Bounds on ground-state correlations in the attractive Hubbard model on the tetramerized chain at n = 1

Spin-½ electrons move on an infinite one-dimensional lattice with sites A, B, C and D in each cell. Each cell's bonds, with the far end's cell offset in brackets, are of three types:
  α (in tetramers): A–B, C–D, with t = 1
  β (in tetramers): B–C, with t = 1
  γ (between tetramers): D–A(1), with t = 0.7
Each site has two bonds.

  H = −Σ_bonds t T_ij + Σ_sites (U/2) q_i²,

with T_ij = Σ_σ (c†_iσ c_jσ + h.c.) and q_i = n_i − 1. Here U = −3. There is n = 1 electron per site, and e is the ground-state energy per site. What can be proved about ⟨q(B0)²⟩ and ⟨S(B0)·S(C0)⟩, with S_i the spin at i, and about other local means, in any ground state averaged over the translations and point symmetries of H? Sites are named by position, so B1 is site B of cell 1.

Bounds and proved ranges are rounded outwards (lower ends down, upper ends up). Percentages and ratios come from the printed numbers.

Averaging also over spin rotations and the particle–hole symmetry changes none of the means bounded here. The state's expectation values (moments) have the given density, and obey four more kinds of constraint. Minimizing and maximizing a mean over all symmetric moments that do so is a semidefinite program, whose dual certifies the range.

Positivity: ⟨O†O⟩ ≥ 0 for every O on one bond, and for all linear combinations of the following. Operators are taken from windows: those of radius 0 to 4, counted in bonds, around the sites D0 A1 hold 2, 4, 6, 8 and 10 sites. The largest supplies c_i; b_i. That of radius 3 supplies S_i; {n_i, n_i²}; c_i c_i; c†_i c_j; c_i c_j; q_i c_j; S_i c_j; c†_i c_j c_j. Here a pair i, j is a bond; b_iσ = (2n_i,−σ − 1)c_iσ. Adjoints and all spin components are included. Positivity is also imposed for all O on the sites B0 C0 D0 A1. These involve 832 moments and give e ≥ −2.1535.

Energy: a ground state lies below every trial state. Uncorrelated sites, filled at random so as to minimize just the on-site terms, have energy −1.5. A Hartree–Fock state (densities that differ by up to 1.40 on equivalent sites) gives e ≤ −2.0270. Matrix-product states of bond dimension 16 and 40 give e ≤ −2.1319 and −2.1325. So the moments' energy is held below −2.1325.

Stationarity: ⟨[H, O]⟩ = 0 for every number-conserving O. A search among O of low degree gave 32 independent equations with no new moments, raising the bound to −2.1523. Of four simple examples, the three most violated without stationarity follow. We write P_ij = c†_i↑ c†_i↓ c_j↓ c_j↑ + h.c., X_ij = Σ_σ (c†_iσ c_jσ + h.c.)(n_i,−σ − ½), Y_ij = Σ_σ (c†_iσ c_jσ + h.c.)(n_i,−σ − n_j,−σ)², S_ij = ½ c†_i σ c_j + h.c. (σ being the Pauli matrices) and R_kij = c†_k↑ c†_k↓ (c_i↓ c_j↑ + c_j↓ c_i↑) + h.c.
O = Σ_σ (n_i,−σ − ½) c†_iσ c_jσ − h.c., with i = C0, j = B0, gives after merging equivalent terms
  −1 + 2⟨q(B0)²⟩ + ⟨X(C0,A0)⟩ − ⟨q(B0) q(C0)⟩ + 4⟨S(B0)·S(C0)⟩ + 2⟨P(B0,C0)⟩ − 1.5⟨Y(B0,C0)⟩ − 0.5⟨q(C0) T(B0,D0)⟩ + 2⟨S(C0)·S(B0,D0)⟩ + ⟨R(C0,B0,D0)⟩ = 0.
From the best trial state's unrounded means these terms are about −1.00, 1.47, −0.08, 0.21, −0.21, 0.41, −0.90, 0.15, −0.36 and 0.31, which cancel to two decimals. Without stationarity, the moments found at the lowest and highest ⟨q(B0)²⟩ make it −0.73 and 0.70.
O = Σ_σ (n_i,−σ − ½) c†_iσ c_jσ − h.c., with i = B1, j = A1, gives after merging equivalent terms
  −1 + 2⟨q(B1)²⟩ − ⟨q(A1) q(B1)⟩ + 4⟨S(A1)·S(B1)⟩ + 2⟨P(A1,B1)⟩ − 1.5⟨Y(A1,B1)⟩ + 0.7⟨X(B1,D0)⟩ − 0.5⟨q(B1) T(A1,C1)⟩ + 2⟨S(B1)·S(A1,C1)⟩ + ⟨R(B1,A1,C1)⟩ = 0.
From the best trial state's unrounded means these terms are about −1.00, 1.47, 0.60, −0.48, 1.20, −1.89, 0.003, 0.15, −0.36 and 0.31, which cancel to two decimals. Without stationarity, the moments found at the lowest and highest ⟨q(B0)²⟩ make it −0.54 and 0.66.
O = Σ_σ (n_i,−σ − ½) c†_iσ c_jσ − h.c., with i = A1, j = B1, gives after merging equivalent terms
  −1 + 2⟨q(A1)²⟩ − ⟨q(A1) q(B1)⟩ + 4⟨S(A1)·S(B1)⟩ + 2⟨P(A1,B1)⟩ − 1.5⟨Y(A1,B1)⟩ + ⟨X(A1,C1)⟩ − 0.35⟨q(A1) T(D0,B1)⟩ + 1.4⟨S(A1)·S(D0,B1)⟩ + 0.7⟨R(A1,D0,B1)⟩ = 0.
From the best trial state's unrounded means these terms are about −1.00, 1.53, 0.60, −0.48, 1.20, −1.89, −0.02, 0.08, −0.18 and 0.16, which cancel to two decimals. Without stationarity, the moments found at the lowest and highest ⟨q(B0)²⟩ make it −0.34 and 0.53.

Stability: the state is a ground state of H − μN for some chemical potential μ, so ⟨O†[H − μN, O]⟩ ≥ 0. This is imposed for linear combinations of one-site operators from the window of radius 3. Particle–hole symmetry allows μ = 0, so they may add or remove particles. For Hermitian O it is the sum rule ⟨[O, [H, O]]⟩ ≥ 0:
  O = q(B0) gives ⟨T(A0,B0)⟩ + ⟨T(B0,C0)⟩ ≥ 0.

The table has the proved ranges as constraints are added, and then as some are weakened again.
constraints | ⟨q(B0)²⟩ | ⟨S(B0)·S(C0)⟩ | seconds
single bonds and energy | 0.266 to 0.968 | −0.551 to 0.124 | 0.1
positivity and energy | 0.641 to 0.820 | −0.141 to −0.016 | 4
+ stationarity | 0.693 to 0.758 | −0.098 to −0.042 | 5
+ stability | 0.693 to 0.758 | −0.098 to −0.042 | 5
all four, with the mean-field ceiling −2.0270 | 0.632 to 0.819 | −0.146 to −0.008 | 5
no energy ceiling | 0.632 to 0.977 | −0.152 to 0.010 | 5
no energy ceiling and no stability | 0.000 to 1.000 | −0.613 to 0.250 | 3
For ⟨q(B0)²⟩, stationarity narrows the range by 64%. With no ceiling it is 5.3 times as wide, and there stability cuts 66% of the range. For ⟨S(B0)·S(C0)⟩, stationarity narrows the range by 55%. With no ceiling it is 2.9 times as wide, and there stability cuts 81% of the range.

With all constraints, the proved ranges are these, beside uncertified values.
mean | bonds apart | proved range | best trial state | mean field
⟨q(B0)²⟩ | 0 | 0.693 to 0.758 | 0.736 | 0.691
⟨q(A0)²⟩ | 0 | 0.715 to 0.793 | 0.765 | 0.747
⟨T(A0,B0)⟩ | 1 | 1.055 to 1.479 | 1.406 | 1.122
⟨T(D0,A1)⟩ | 1 | 0.478 to 1.043 | 0.570 | 0.754
⟨T(B0,C0)⟩ | 1 | 0.725 to 1.196 | 0.816 | 1.024
⟨S(B0)·S(C0)⟩ | 1 | −0.098 to −0.042 | −0.054 | −0.098
⟨S(A0)·S(B0)⟩ | 1 | −0.130 to −0.081 | −0.120 | −0.118
⟨S(D0)·S(A1)⟩ | 1 | −0.072 to −0.016 | −0.027 | −0.053
⟨S(A0)·S(C0)⟩ | 2 | −0.031 to 0.002 | −0.010 | −0.008
⟨S(C0)·S(A1)⟩ | 2 | −0.030 to 0.007 | −0.005 | −0.003
⟨q(A0) q(B0)⟩ | 1 | −0.646 to −0.302 | −0.598 | −0.591
⟨q(B0) q(C0)⟩ | 1 | −0.480 to −0.072 | −0.207 | −0.513
⟨q(D0) q(A1)⟩ | 1 | −0.512 to 0.106 | −0.127 | −0.564
⟨q(A0) q(C0)⟩ | 2 | −0.049 to 0.269 | 0.106 | 0.424
⟨P(D0,A1)⟩ | 1 | −0.064 to 0.497 | 0.127 | 0.071
⟨P(B0,C0)⟩ | 1 | 0.095 to 0.464 | 0.207 | 0.131

The sign of the spin correlation is antiferromagnetic for ⟨S(B0)·S(C0)⟩, ⟨S(A0)·S(B0)⟩ and ⟨S(D0)·S(A1)⟩, and left open for ⟨S(A0)·S(C0)⟩ and ⟨S(C0)·S(A1)⟩. The ranges prove, for instance, ⟨T(A0,B0)⟩ > ⟨T(D0,A1)⟩ and ⟨S(D0)·S(A1)⟩ > ⟨S(A0)·S(B0)⟩. They exclude the mean-field value of ⟨q(B0)²⟩, ⟨q(B0) q(C0)⟩, ⟨q(D0) q(A1)⟩ and ⟨q(A0) q(C0)⟩. The energy itself is known to 3.1% of the 0.6325 gained over the uncorrelated sites: −2.1523 ≤ e ≤ −2.1325.